An infinite flat honeycomb sheet of CaTe, with a cell of 9.3 bohr and model ions

The sheet has two axes of 9.3 bohr at 120°, and each cell holds Ca at (1/3, 2/3, 0) and Te at (2/3, 1/3, 0), given as two fractions of those axes and a height z in bohr. The atoms are clamped model ions, with Z = 2, r_c = 1.75 for Ca, and Z = 6, r_c = 1 for Te. They repel as point charges, and attract an electron by −Z[erf(2r/r_c + 2) + erf(2r/r_c − 2)]/2r. Electrons, N = 8 per cell, move in all of three-dimensional space with kinetic energy p²/2 and repulsion 1/r (atomic units). Bound the ground-state energy per cell, e, in the limit of large periodic supercells.

Bounds are rounded outwards (lower ones down, upper ones up). Gaps and percentages come from the printed numbers.

From below. Replace the repulsion by erf(r/s)/r with s = 1.8, which is smaller and has a positive Fourier transform. Its energy then lies above its tangent at any reference charge (Onsager). Neutralize each ion by Gaussian clouds ∝ exp(−r²/w²), with the charges Ca 2 (w = 3.5); Te 6 (w = 1.8). The electrons become independent, and a cloud of charge q adds q erf(r/√(w² + s²))/r to its ion's potential, which makes it short-ranged:

r | 0.5 | 1 | 2 | 3 | 5
Ca | 0.48 | 0.34 | −0.13 | −0.17 | −0.029
Te | 1.7 | −0.47 | −0.79 | −0.19 | −0.0066

The constants per cell are −N/(s√π) = −2.508 for the electrons' self-energy, −6.943 for the clouds', and 0.550 from the leftover repulsions Σqq′ erfc(d/√(w² + w′² + s²))/d between sites at distance d. They come from these pairs, at unrounded d:

pair | d | number per cell | energy
Ca–Te | 5.369 | 3 | 0.532
Ca–Ca | 9.300 | 3 | 0.016
Ca–Te | 10.74 | 3 | 0.002
others | – | – | 0.0003

Neumann walls can only lower the levels, so cut space at a centred slab of thickness 11. Outside it the potential exceeds −0.021, so nothing there lies below the Fermi level, −0.148. Each screened ion's potential is negative from the walls on, so adding its mirror images lowers the potential inside and makes it periodic. Those bands are certified with 1601 cosine and plane waves, where a Schur complement for the others costs 0.0035, and on 100 k-points, where concavity in k costs 0.0081. With both allowances they sum to at least −2.027, and the occupied ones, with all but the farthest waves' part of that complement, are:

band | parity | near k = 0 | sampled range | electrons | energy
1 | even in z | −0.488 | −0.488 to −0.483 | 2 | −0.969
2 | even in z | −0.166 | −0.207 to −0.166 | 2 | −0.390
3 | even in z | −0.166 | −0.191 to −0.166 | 2 | −0.354
4 | odd in z | −0.162 | −0.162 to −0.148 | 2 | −0.305
The energies total −2.018. Concavity, the farthest waves and rounding take off another 0.009.

From above. Take Bloch orbitals that vanish on the walls (1462 waves, periodic parts frozen around each of 25 k-points). Confining the electric field to the slab can only raise its energy (Thomson), which bounds the electrostatics by an Ewald sum over mirror images, whose cores only repel. The freezing damps exchange at separation r by no more than a factor 1 − (r/22)², and what lies beyond is negative and dropped.

trial state | kinetic | ions and Hartree ≤ | exchange ≤ | e ≤ | time
unpolarized | 2.877 | −9.773 | −2.054 | −8.95 | 10 s

The lower bound depends on the clouds as follows, each with its own s. The sums list the three constants in the order above, and gaps are relative to the trial state's exchange energy.

clouds | s | constants + bands | e ≥ | gap to −8.95, over 2.054 | time
points (w = 0) | 2.6 | −1.736 − 8.680 + 0.023 − 1.636 | −12.03 | 150% | 5 s
Ca 2 (w = 3.5); Te 6 (w = 1.8) | 1.8 | −2.508 − 6.943 + 0.550 − 2.027 | −10.93 | 96% | 4 s

At fixed clouds, s trades two losses, measured here in the best trial state: the dropped repulsion erfc(r/s)/r, mirror images included, and the energy of the density's fluctuations about its mean.

s | dropped repulsion | fluctuations | constants + bands | e ≥
0.81 | 0.181 | 3.68 | −5.572 − 8.053 + 0.406 − 0.370 | −13.59
1.3 | 0.464 | 1.76 | −3.472 − 7.547 + 0.463 − 0.814 | −11.37
1.8 | 0.869 | 0.988 | −2.508 − 6.943 + 0.550 − 2.027 | −10.93
2.2 | 1.25 | 0.672 | −2.052 − 6.453 + 0.641 − 3.250 | −11.12
2.7 | 1.78 | 0.444 | −1.672 − 5.874 + 0.783 − 4.864 | −11.63

The walls can also be moved in. The spreads are the electrons' uncertified rms z.

slab | potential outside ≥ | e ≥ (Neumann) | spread | e ≤ (Dirichlet) | spread
7 | −0.22 | −11.21 | some at the floor | −8.67 | 1.30
9 | −0.066 | −10.97 | 1.56 | −8.89 | 1.46
11 | −0.021 | −10.93 | 1.53 | −8.95 | 1.54

So −10.93 ≤ e ≤ −8.95, a gap of 0.248 per electron. Per cell it is 96% of the trial exchange energy and 22% of the upper bound's size. Narrowing the slab to 7 costs 0.28 below and 0.28 above, and there the proved floor outside, which is not sharp, limits the Fermi level. At s = 1.8 the two losses make up 43.9% and 49.9% of the gap, and the band sum's allowances 0.6%, which leaves 5.6% for the rest.